Density-matrix bounds for H₂CSiH⁻ as the orbital space grows

The model geometry is planar Cs, with these bond lengths in Å: Si–C 1.77; C–H1 1.10; C–H2 1.10; Si–H3 1.57. Angles: H1–C–Si 127°, H2–C–Si 121°, H3–Si–C 98°. Dihedral: H1–C–Si–H3 0°. H(M) is the Coulomb Hamiltonian of 10 electrons in the 5 highest filled orbitals of restricted Hartree–Fock/cc-pVDZ and the first M − 5 of their MP2 natural virtual orbitals, with 7 inner orbitals (6 a′, 1 a″) kept full. This finite model is defined by its integrals in double precision, and its lower bounds say nothing about the continuum.

Orbitals (Cs labels; main atomic weights; outer means beyond the valence shells):
1 (a′): σ(Si–C, Si–H3); Si 3s 40%, C 2p 29%, H3 1s 19%
2 (a′): σ(C–H); C 2p 52%, H1 1s 26%
3 (a′): σ(Si–C, C–H, Si–H); H3 1s 32%, C 2p 28%, Si 3p 27%
4 (a′): on Si; Si 3p 58%, Si 3s 25%
5 (a″): π(Si–C); C 2p 62%, Si 3p 36%
6 (a″): π*(Si–C); Si 3p 61%, C 2p 37%
7 (a′): σ*(Si–C); Si 3p 52%, C 2p 22%
8 (a′): σ*(Si–H3); Si 3p 30%, H3 1s 26%, Si 3s 13%
9 (a′): σ*(C–H); C 2p 39%, H2 1s 22%, H1 1s 17%
10 (a′): outer
11 (a′): partly outer

E(M) is its lowest singlet eigenvalue, in millihartree (mEh) from the Hartree–Fock determinant Φ, at −328.4649 hartree. How tight are the lower bounds at M = 6, 7, 8, 9, 10 and 11, and does a bound for one space hold in the next?

Energy bounds are rounded outwards (lower ones down, upper ones up), and the tabulated MP2, CCSD and CCSD(T) energies towards E. The gaps and percentages that follow come from the printed numbers, and are rounded up where marked ≤.

⟨H⟩ is linear in the one- and two-electron density matrices (the moments), so its minimum under conditions that every state obeys is a lower bound, here certified in interval arithmetic. The minimizing moments are called the optimum. With annihilators a, occupations n = a†a and their total N, ⟨B†B⟩ ≥ 0 for any linear combination B of monomials aa (D), a†a† (Q) or a†a (G). For aaa (T1) or a†aa (T2), the three-electron terms cancel in ⟨B†B + BB†⟩ ≥ 0. The moments are spin-invariant, and obey the sum rules ⟨X(N − 10)⟩ = ⟨XS_z⟩ = 0 for X = 1 or a†a.

The MP2 occupations of orbitals 6 to 11 are 0.050, 0.025, 0.018, 0.016, 0.011, 0.0096. Full CI gives the trial states Ψ, which are numerically exact.
M | determinants | totally symmetric singlet functions | distinct moments | E ≤
6 | C(6,5)² = 36 | 13 | 204 | −22.5670
7 | C(7,5)² = 441 | 106 | 365 | −40.2954
8 | C(8,5)² = 3,136 | 616 | 616 | −52.380
9 | C(9,5)² = 15,876 | 2,744 | 990 | −70.017
10 | C(10,5)² = 63,504 | 9,996 | 1,526 | −81.96
11 | C(11,5)² = 213,444 | 31,248 | 2,269 | −91.78

Lower bounds, each with its gap over the correlation energy −E(M) and its seconds (– was not run):
M | DQ | DQG | DQG+T1 | DQG+T1+T2
6 | −22.5671 (≤ 0.00045%, 0.03) | −22.5671 (≤ 0.00045%, 0.05) | −22.5671 (≤ 0.00045%, 0.2) | −22.5671 (≤ 0.00045%, 0.5)
7 | −114.9 (185%, 0.1) | −42.40 (5.2%, 0.2) | −41.320 (2.5%, 0.3) | −40.3312 (0.089%, 2.3)
8 | −182.6 (249%, 0.3) | −60.40 (15%, 0.4) | −55.89 (6.7%, 0.9) | −52.584 (0.39%, 6.9)
9 | −503 (618%, 0.7) | −85.06 (21%, 1.1) | −75.85 (8.3%, 2.8) | −70.368 (0.50%, 17)
10 | −869 (960%, 1.9) | −103.8 (27%, 2.5) | −90.09 (9.9%, 6.3) | –
11 | −1356 (1377%, 7.6) | −121.7 (33%, 6.7) | −104.13 (13%, 14) | –
At M = 6 there are only two holes, for which Q is exact.

At M = 7 (moments are uncertified), the DQG optimum violates T1, for example on orbitals 3 [σ(Si–C, C–H, Si–H)], 4 [on Si], 5 [π(Si–C)], 6 [π*(Si–C)] and 7 [σ*(Si–C)]. Take B₁ = a₄↑a₃↓a₃↑, B₂ = a₅↓a₅↑a₄↑, B₃ = a₆↓a₆↑a₄↑ and B₄ = a₇↓a₇↑a₄↑ (braces are anticommutators).
rounded mean of | Ψ | DQG
{B₁†, B₁} = n₃↑n₃↓n₄↑ + (1−n₃↑)(1−n₃↓)(1−n₄↑) = 1 − n₃↑ − n₃↓ − n₄↑ + n₃↑n₃↓ + n₃↑n₄↑ + n₃↓n₄↑ | 0.9851 | 0.9849
{B₂†, B₂} = n₄↑n₅↑n₅↓ + (1−n₄↑)(1−n₅↑)(1−n₅↓) | 0.9550 | 0.9534
{B₃†, B₃} = n₄↑n₆↑n₆↓ + (1−n₄↑)(1−n₆↑)(1−n₆↓) | 0.0318 | 0.0344
{B₄†, B₄} = n₄↑n₇↑n₇↓ + (1−n₄↑)(1−n₇↑)(1−n₇↓) | 0.0052 | 0.0047
{B₁†, B₂} = [n₄↑ + (1−n₄↑)]a†₃↑a†₃↓a₅↓a₅↑ = a†₃↑a†₃↓a₅↓a₅↑ | 0.0020 | 0.0014
{B₁†, B₃} = [n₄↑ + (1−n₄↑)]a†₃↑a†₃↓a₆↓a₆↑ = a†₃↑a†₃↓a₆↓a₆↑ | −0.0090 | −0.0062
{B₁†, B₄} = [n₄↑ + (1−n₄↑)]a†₃↑a†₃↓a₇↓a₇↑ = a†₃↑a†₃↓a₇↓a₇↑ | −0.0389 | −0.0459
{B₂†, B₃} = [n₄↑ + (1−n₄↑)]a†₅↑a†₅↓a₆↓a₆↑ = a†₅↑a†₅↓a₆↓a₆↑ | −0.1655 | −0.1748
{B₂†, B₄} = [n₄↑ + (1−n₄↑)]a†₅↑a†₅↓a₇↓a₇↑ = a†₅↑a†₅↓a₇↓a₇↑ | −0.0125 | −0.0067
{B₃†, B₄} = [n₄↑ + (1−n₄↑)]a†₆↑a†₆↓a₇↓a₇↑ = a†₆↑a†₆↓a₇↓a₇↑ | 0.0050 | 0.0046
For B = B₁ − 3B₂ − 17B₃ + 17B₄, the last column gives ⟨B†B + BB†⟩ = 0.9849 + 9×0.9534 + 289×0.0344 + 289×0.0047 − 6×0.0014 + 34×0.0062 − 34×0.0459 − 102×0.1748 + 102×0.0067 − 578×0.0046 = −0.2978, against 0.7485 in Ψ. Alone, this 4×4 block gains next to nothing.

At M = 7, the DQG optimum violates T2, for example on orbitals 5 [π(Si–C)], 6 [π*(Si–C)] and 7 [σ*(Si–C)]. Take B₁ = a†₅↓a₇↑a₆↑, B₂ = a†₆↓a₇↑a₅↑ and B₃ = a†₇↓a₆↑a₅↑.
rounded mean of | Ψ | DQG
{B₁†, B₁} = (1−n₅↓)n₆↑n₇↑ + n₅↓(1−n₆↑)(1−n₇↑) = n₅↓ − n₅↓n₆↑ − n₅↓n₇↑ + n₆↑n₇↑ | 0.9517 | 0.9509
{B₂†, B₂} = n₅↑(1−n₆↓)n₇↑ + (1−n₅↑)n₆↓(1−n₇↑) | 0.0332 | 0.0355
{B₃†, B₃} = n₅↑n₆↑(1−n₇↓) + (1−n₅↑)(1−n₆↑)n₇↓ | 0.0034 | 0.0016
{B₁†, B₂} = −[n₇↑ + (1−n₇↑)]a†₆↑a†₆↓a₅↓a₅↑ = −a†₆↑a†₆↓a₅↓a₅↑ | 0.1655 | 0.1748
{B₁†, B₃} = [n₆↑ + (1−n₆↑)]a†₇↑a†₇↓a₅↓a₅↑ = a†₇↑a†₇↓a₅↓a₅↑ | −0.0125 | −0.0067
{B₂†, B₃} = −[n₅↑ + (1−n₅↑)]a†₇↑a†₇↓a₆↓a₆↑ = −a†₇↑a†₇↓a₆↓a₆↑ | −0.0050 | −0.0046
For B = B₁ − 5B₂ − 6B₃, the last column gives ⟨B†B + BB†⟩ = 0.9509 + 25×0.0355 + 36×0.0016 − 10×0.1748 + 12×0.0067 − 60×0.0046 = −0.0476, against 0.0991 in Ψ. Alone, this 3×3 block gives E ≥ −42.38, closing 1.0% of the gap.

At M = 8, the DQG optimum violates T1, for example on orbitals 3 [σ(Si–C, C–H, Si–H)], 4 [on Si], 6 [π*(Si–C)] and 7 [σ*(Si–C)]. Take B₁ = a₇↑a₆↑a₃↑ and B₂ = a₇↑a₆↑a₄↑.
rounded mean of | Ψ | DQG
{B₁†, B₁} = n₃↑n₆↑n₇↑ + (1−n₃↑)(1−n₆↑)(1−n₇↑) = 1 − n₃↑ − n₆↑ − n₇↑ + n₃↑n₆↑ + n₃↑n₇↑ + n₆↑n₇↑ | 0.0042 | 0.0045
{B₂†, B₂} = n₄↑n₆↑n₇↑ + (1−n₄↑)(1−n₆↑)(1−n₇↑) | 0.0036 | −0.0003
{B₁†, B₂} = [n₆↑n₇↑ − (1−n₆↑)(1−n₇↑)]a†₃↑a₄↑ = −(1 − n₆↑ − n₇↑)a†₃↑a₄↑ | 0.0029 | 0.0031
The last column's −0.0003 for B₂ is already impossible, and the cross term makes it worse. For B = B₁ − 2B₂, ⟨B†B + BB†⟩ = 0.0045 − 4×0.0003 − 4×0.0031 = −0.0091, against 0.0070 in Ψ. Alone, this 2×2 block gives E ≥ −60.32, closing 1.0% of the gap.

At M = 8, the DQG optimum violates T2, for example on orbitals 3 [σ(Si–C, C–H, Si–H)], 5 [π(Si–C)], 6 [π*(Si–C)], 7 [σ*(Si–C)] and 8 [σ*(Si–H3)]. Take B₁ = a†₅↓a₈↑a₇↑ and B₂ = a†₆↓a₈↑a₃↑.
rounded mean of | Ψ | DQG
{B₁†, B₁} = (1−n₅↓)n₇↑n₈↑ + n₅↓(1−n₇↑)(1−n₈↑) = n₅↓ − n₅↓n₇↑ − n₅↓n₈↑ + n₇↑n₈↑ | 0.9488 | 0.9525
{B₂†, B₂} = n₃↑(1−n₆↓)n₈↑ + (1−n₃↑)n₆↓(1−n₈↑) | 0.0060 | 0.0006
{B₁†, B₂} = [n₈↑ + (1−n₈↑)]a†₆↓a†₇↑a₅↓a₃↑ = a†₆↓a†₇↑a₅↓a₃↑ | −0.0419 | −0.0516
In the last column the cross term's size exceeds the Cauchy–Schwarz limit √(0.9525×0.0006) = 0.0239. For B = B₁ + 12B₂, ⟨B†B + BB†⟩ = 0.9525 + 144×0.0006 − 24×0.0516 = −0.1995, against 0.8072 in Ψ. Alone, this 2×2 block gives E ≥ −60.35, closing 0.6% of the gap.

The best bounds enclose the fall in E at each step. The last two columns name the first trial state that lies below the smaller space's lower bound.
step | at least | at most | undercuts DQG | undercuts DQ
6 → 7 | −22.5671 − (−40.2954) = 17.7283 | −22.5670 − (−40.3312) = 17.7642 | M = 7 | M = 7
7 → 8 | −40.3312 − (−52.380) = 12.0488 | −40.2954 − (−52.584) = 12.2886 | M = 8 | none here
8 → 9 | −52.584 − (−70.017) = 17.433 | −52.380 − (−70.368) = 17.988 | M = 9 | none here
9 → 10 | −70.368 − (−81.96) = 11.592 | −70.017 − (−90.09) = 20.073 | M = 11 | none here
10 → 11 | −90.09 − (−91.78) = 1.69 | −81.96 − (−104.13) = 22.17 | none here | none here
So a bound does not carry over: the best one for M = 6, 7, 8, 9 or 10 is provably false in the next space.

Floating-point approximations, and the side of E(M) on which the bounds put them:
M | MP2 | CCSD | CCSD(T)
6 | −13.0 above | −22.5670 undecided | −22.5670 undecided
7 | −30.3 above | −39.69 above | −40.109 above
8 | −39.6 above | −51.70 above | −52.17 above
9 | −55.7 above | −69.14 above | −69.72 above
10 | −67.7 above | −80.74 above | −81.57 above
11 | −75.3 above | −90.30 above | −91.32 above
With all 35 virtual orbitals, MP2 gives −193.1.